The second gap of the optical superlattice 10 cos 2x + 6 cos 8x

An atom on the infinite line has H = −d²/dx² + V with V = 10 cos 2x + 6 cos 8x, of period π, in recoil units. Bound the gap between bands 2 and 3.

Bounds are rounded outwards (lower ones down, upper ones up). Percentages, and bounds on the gap for this V, come from the printed numbers.

V is even, so by Floquet theory gap n lies between the levels aₙ and bₙ that grow out of cos nx and sin nx. Here they are a₂ and b₂, of period π. Subdividing the period proves V ≥ v = −13.4, against −16 from the amplitudes alone.

a₂ is the second level among 1, cos 2x, cos 4x, …, where
V × 1 = 10 cos 2x + 6 cos 8x
V cos 2x = 5 + 5 cos 4x + 3 cos 6x + 3 cos 10x
V cos 4x = 5 cos 2x + 3 cos 4x + 5 cos 6x + 3 cos 12x
Twice the mean of f(H − E)g, for f and g up to cos 4x, is the matrix

  [−2E, 10, 0]
  [10, 4 − E, 5]
  [0, 5, 19 − E]

At E = 7.99 its pivots in Gaussian elimination (exact in sign) are −16.0, 2.27 and −0.0138. As two are negative, min–max gives a₂ < 7.99. On the omitted waves H − E ≥ q² + v − E, where q ≥ 6 is the wave number. So the Schur complement is at least the matrix minus Σ uuᵀ/(q² + v − E), with u each wave's column of couplings. For the lower bound take E = 7.73:

omitted | u | denominator
cos 6x | (0, 3, 5) | 36 − 13.4 − 7.73 = 14.87
cos 8x | (6, 0, 0) | 64 − 13.4 − 7.73 = 42.87
cos 10x | (0, 3, 0) | 100 − 13.4 − 7.73 = 78.87
cos 12x | (0, 0, 3) | 144 − 13.4 − 7.73 = 122.87

The entries that change are
(1, 1): −15.46 − 36/42.87 ≈ −16.29975
(2, 2): −3.73 − 9/14.87 − 9/78.87 ≈ −4.44936
(2, 3): 5 − 15/14.87 ≈ 3.99126
(3, 3): 11.27 − 25/14.87 − 9/122.87 ≈ 9.51551

The pivots become −16.3, 1.69 and 0.0654. As only one is negative, a₂ ≥ 7.73.

b₂ is the lowest level among sin 2x, sin 4x, sin 6x, …, where
V sin 2x = 5 sin 4x − 3 sin 6x + 3 sin 10x
V sin 4x = 5 sin 2x − 3 sin 4x + 5 sin 6x + 3 sin 12x
V sin 6x = −3 sin 2x + 5 sin 4x + 5 sin 8x + 3 sin 14x
Up to sin 6x the matrix is

  [4 − E, 5, −3]
  [5, 13 − E, 5]
  [−3, 5, 36 − E]

At E = 1.11 its pivots are 2.89, 3.24 and −0.279. As one is negative, b₂ < 1.11. For the lower bound take E = 0.99:

omitted | u | denominator
sin 8x | (0, 0, 5) | 64 − 13.4 − 0.99 = 49.61
sin 10x | (3, 0, 0) | 100 − 13.4 − 0.99 = 85.61
sin 12x | (0, 3, 0) | 144 − 13.4 − 0.99 = 129.61
sin 14x | (0, 0, 3) | 196 − 13.4 − 0.99 = 181.61

The entries that change are
(1, 1): 3.01 − 9/85.61 ≈ 2.90487
(2, 2): 12.01 − 9/129.61 ≈ 11.94056
(3, 3): 35.01 − 25/49.61 − 9/181.61 ≈ 34.45651

The pivots become 2.90, 3.33 and 0.377. As none is negative, b₂ ≥ 0.99.

So 6.62 ≤ a₂ − b₂ ≤ 7. With other numbers of waves in each sector:

waves | b₂ | a₂ | uncertainty/gap | time
2 | [0.6, 1.8] | [1.6, 9.4] | 132% | 2 ms
3 | [0.99, 1.11] | [7.73, 7.99] | 5.6% | 2 ms
4 | [1.002, 1.097] | [7.75, 7.98] | 4.8% | 2 ms
5 | [1.010, 1.028] | [7.806, 7.861] | 1.1% | 2 ms
6 | [1.0119, 1.0132] | [7.8111, 7.8202] | 0.15% | 2 ms
7 | [1.012029, 1.012060] | [7.812003, 7.812093] | 0.0018% | 2 ms
8 | [1.012030, 1.012054] | [7.812003, 7.812093] | 0.0017% | 2 ms
9 | [1.0120306, 1.0120334] | [7.812008, 7.812023] | 0.00026% | 3 ms

The gap therefore lies in [6.7999746, 6.7999924].

Perturbatively, a₂ − b₂ is about twice the amplitude for scattering from wave number −2 to 2. Keeping only forward steps:
−2 → 0 → 2: 5×5/4 ≈ 6.25
Twice that is about 12.5, which is 1.84 times the true value.

Changing one amplitude:

amplitude of cos 8x | a₂ − b₂
−6 | [3.90, 3.91]
0 | [5.34, 5.35]
3 | [6.08, 6.09]
6 | [6.79, 6.80]
12 | [8.08, 8.09]
18 | [9.14, 9.15]